The magnetization curve of the spin-(1, ½) XXZ chain with single-ion anisotropy

Each cell n ∈ ℤ has spins aₙ and bₙ of lengths 1 and ½ (ħ = 1), and

H = H₀ − h Sᶻ_total, with H₀ = Σₙ [aˣₙbˣₙ + aʸₙbʸₙ + bˣₙaˣₙ₊₁ + bʸₙaʸₙ₊₁ + 0.5 [aᶻₙbᶻₙ + bᶻₙaᶻₙ₊₁ + (aᶻₙ)²]].

Bound M, the ground state's Sᶻ per cell, for h ≥ 0.

Bounds on energies, M and h are rounded outwards (lower ones down, upper ones up). Widths come from the printed bounds.

Let e(h) be the ground-state energy per cell. At h = 1.4, the translates of

K = 0.5 (aˣ₁bˣ₁ + aʸ₁bʸ₁) + 0.5 (aˣ₂bˣ₂ + aʸ₂bʸ₂) + bˣ₁aˣ₂ + bʸ₁aʸ₂ + 0.25 aᶻ₁bᶻ₁ + 0.25 aᶻ₂bᶻ₂ + 0.5 bᶻ₁aᶻ₂ + 0.5 (aᶻ₂)² − 0.2 aᶻ₁ − 1.2 aᶻ₂ − 1.1 bᶻ₁ − 0.3 bᶻ₂

add up to H. The lowest sectors of K begin at −1.522 for total Sᶻ = 0 (10 states), −1.690 for 1 (8), −1.668 for 2 (4) and −1.1 for 3 (1). So e(1.4) ≥ −1.690.

Below, L ≤ e comes in the same way from clusters of up to nine spins, with optimized weights. These are separate certificates, which are not printed, and L(1.4) = −1.629 improves on the bound from K. A matrix-product state with ⟨H₀⟩ ≤ ε and magnetization m (both rounded safely) gives e ≤ U = ε − hm, rounded up. Reversing all spins shows that M ≥ 0 for h > 0. A ground state at h is a trial state at h′, so (h′ − h)M ≤ U(h) − L(h′), and the best h′ on each side gives the last column. A cluster certificate proves M = 1.5 for h > 2.415.

h | ε | m | U | L | proved M
0 | −1.0685 | 0 | −1.0685 | −1.086 | within ±0.15
0.2 | −1.056 | 0.125 | −1.081 | −1.097 | 0 to 0.27
0.4 | −1.0198 | 0.2461 | −1.1182 | −1.135 | 0.10 to 0.39
0.6 | −0.9622 | 0.3615 | −1.1791 | −1.196 | 0.22 to 0.50
0.8 | −0.8632 | 0.5 | −1.2632 | −1.278 | 0.33 to 0.58
1 | −0.862 | 0.5012 | −1.3632 | −1.379 | 0.42 to 0.67
1.2 | −0.7247 | 0.628 | −1.4783 | −1.497 | 0.50 to 0.76
1.4 | −0.6037 | 0.7211 | −1.6132 | −1.629 | 0.58 to 0.85
1.6 | −0.4647 | 0.8138 | −1.7667 | −1.784 | 0.68 to 0.94
1.8 | −0.2988 | 0.9113 | −1.9391 | −1.953 | 0.77 to 1.03
2 | −0.0911 | 1.0205 | −2.1321 | −2.145 | 0.89 to 1.13
2.2 | 0.1946 | 1.1562 | −2.349 | −2.3566 | 1.02 to 1.28
2.4 | 0.7824 | 1.4096 | −2.6006 | −2.6032 | 1.22 to 1.497
2.6 | 1 | 1.5 | −2.9 | −2.9 | 1.5

At h = 1.2, the rows 0.8 and 1.4 give (−1.278 + 1.4783)/0.4 ≤ M ≤ (−1.4783 + 1.629)/0.2. That interval depends on the cluster (a run of sites in the order a₁, b₁, a₂, …) as follows. The row a₁…b₂ beats the −1.690 of K on the same cluster, because K has simple weights in place of the optimal ones.

best of up to three clusters of each length, by the sum of both L | L(0.8) | L(1.4) | M(1.2) | width, as a part of saturation | time
a₁b₁a₂ | −1.371 | −1.805 | 0.26 to 1.5 | 83% | 0.04 s
a₁…b₂ | −1.362 | −1.682 | 0.29 to 1.02 | 49% | 0.05 s
a₁…a₃ | −1.306 | −1.673 | 0.43 to 0.98 | 37% | 0.1 s
a₁…b₃ | −1.304 | −1.647 | 0.43 to 0.85 | 28% | 0.3 s
a₁…a₄ | −1.287 | −1.639 | 0.47 to 0.81 | 23% | 0.9 s
a₁…b₄ | −1.285 | −1.636 | 0.48 to 0.79 | 21% | 2 s
first table (up to 9 spins) | −1.278 | −1.629 | 0.50 to 0.76 | 17% | 6 s

The rounded table can't prove an exactly flat plateau, but it limits how wide one can be. A state of magnetization M has ⟨H₀⟩ ≥ L + hM for every row of the first table. To be a ground state it must lie at or below every trial energy, which is possible only between the fields listed here for chosen values of M.

M | ⟨H₀⟩ ≥ | lowest h | highest h
0 | −1.086 | 0 | (−1.056 + 1.086)/0.125 ≤ 0.24
1/2 | −0.878 | (−0.878 + 0.9622)/(0.5 − 0.3615) ≥ 0.60 | (−0.7247 + 0.878)/(0.628 − 0.5) ≤ 1.20
1 | −0.145 | (−0.145 + 0.2988)/(1 − 0.9113) ≥ 1.73 | (0.1946 + 0.145)/(1.1562 − 1) ≤ 2.18